52 particles with the Coulomb repulsion 1/r in a periodic 2D cell

52 identical classical particles lie in a periodic cell of area 52, which is a square. They and their images interact by v(r) = 1/r, in a uniform neutralizing background. Enclose e₀, the least value of the energy per particle e.

Bounds, including those on the frustration, are rounded outwards (lower ones down, upper ones up) after allowing for numerical error, which can move even a round value. Gaps come from the printed bounds.

The edges are 7.211, 7.211, and the wave exp(2πik·x) with indices (n₁ n₂) has k² = q/52, where q = n₁² + n₂². Take Ewald's split v = s + w with s = erfc(√π r)/r, and let a hat denote the Fourier transform. Then e = b + ½ Σ s(r) + ½ Σ m ŵ(k). The first sum is over a particle's partners and images, averaged over particles, and the second over k ≠ 0, with m = |Σ exp(2πik·x)|²/2704. The constant is b = [−ŝ(0) − w(0)]/2 = −2. Both sums are nonnegative, so e₀ ≥ −2.0001.

A Bravais lattice fits if its reciprocal basis has integer indices with determinant ±52. The best found are:
basis | q | first three r (partners) | ½ Σ s | ½ Σ m ŵ | e, at most
(7 −2) (5 6) | 53, 61 | 1.01 (2), 1.083 (2), 1.144 (2) | 0.02104 | 0.02104 | −1.95792
(6 −4) (1 8) | 52, 65 | 1 (2), 1.118 (4), 1.803 (4) | 0.02127 | 0.02127 | −1.95746
(1 7) (7 −3) | 50, 58 | 0.981 (2), 1.056 (2), 1.24 (2) | 0.02348 | 0.02348 | −1.95304
(6 4) (4 −6) | 52, 52 | 1 (4), 1.414 (4), 2 (4) | 0.024934 | 0.024934 | −1.95013
None of 304 numerical descents beats the first.

Following Delsarte and Yudin, move a function g(x) = Σ g_k cos(2πk·x)/52 from the first sum to the second. Both stay nonnegative if g lies below s summed over images and g_k ≥ −ŵ(k), and the bound rises by [g₀ − g(0)]/2. Linear programs find g, and Taylor bounds on boxes prove the inequality. Gaps are relative to the 0.0421 between b and the upper bound. Unused waves have g_k = 0, so their ½ Σ m ŵ is dropped, which is listed for the best trial on the same scale. The relaxed (dual) optimum can give an unused wave an impossible m ≤ −0.002, and the first with k² < 5.5 is named.
q up to | waves | lower bound | gap | dropped | violated | seconds
17 | 56 | −1.9971 | 93% | 50% | m(3 3) = −0.81 | 0.1
34 | 108 | −1.9841 | 62% | 50% | m(6 0) = −0.015 | 0.2
58 | 184 | −1.9797 | 52% | 23% | m(8 3) = −0.20 | 0.4
116 | 364 | −1.96071 | 6.6% | under 0.1% | m(9 6) = −0.11 | 0.5
173 | 552 | −1.96014 | 5.3% | under 0.1% | m(13 3) = −0.016 | 0.7
261 | 828 | −1.96010 | 5.2% | under 0.1% | m(12 11) = −0.085 | 0.9
So −1.96010 ≤ e₀ ≤ −1.95792.

Some waves of the best certificate, with m averaged over those related by symmetry (uncertified; 0 means zero within the solvers' tolerance):
indices | number | q | k | ŵ | ŵ + g_k | m, relaxed | m, trial
(1 0) | 4 | 1 | 0.139 | 5.25 | 5.27 | 0 | 0
(1 1) | 4 | 2 | 0.196 | 3.18 | 3.19 | 0 | 0
(2 0) | 4 | 4 | 0.277 | 1.76 | 1.76 | 0 | 0
(6 2) | 8 | 40 | 0.877 | 0.0318 | 0.0108 | 0 | 0
(5 4) | 8 | 41 | 0.888 | 0.0293 | 0.00870 | 0 | 0
(6 3) | 8 | 45 | 0.930 | 0.0212 | 0.0038 | 0 | 0
(7 0) | 4 | 49 | 0.971 | 0.0154 | 0.00067 | 0 | 0
(5 5) | 4 | 50 | 0.981 | 0.0142 | 0.00092 | 0 | 0
(7 1) | 8 | 50 | 0.981 | 0.0142 | 0.00042 | 0 | 0
(6 4) | 8 | 52 | 1.000 | 0.0122 | 0.00025 | 0 | 0
(7 2) | 8 | 53 | 1.010 | 0.0113 | 0 | 0.049 | 0.25
(7 3) | 8 | 58 | 1.056 | 0.00768 | 0 | 0.28 | 0
(6 5) | 8 | 61 | 1.083 | 0.00612 | 0 | 0.22 | 0.25
(8 0) | 4 | 64 | 1.109 | 0.00489 | 0 | 0.16 | 0
(7 4) | 8 | 65 | 1.118 | 0.00454 | 0.00034 | 0 | 0
(8 1) | 8 | 65 | 1.118 | 0.00454 | 0 | 0.13 | 0
(8 2) | 8 | 68 | 1.144 | 0.00363 | 0.00042 | 0 | 0.25
(6 6) | 4 | 72 | 1.177 | 0.00270 | 0.00091 | 0 | 0
(8 3) | 8 | 73 | 1.185 | 0.00251 | 0.0013 | 0 | 0
(7 5) | 8 | 74 | 1.193 | 0.00234 | 0.0012 | 0 | 0
Over all waves, and from unrounded values, the trial's ½ Σ (ŵ + g_k) m is 27% of the gap, with 19% from (8 2), and its pairs' s − g is the rest.

The infinite triangular crystal has e = −1.960516. This cell provably frustrates it, by between 0.00041 and 0.0026 per particle.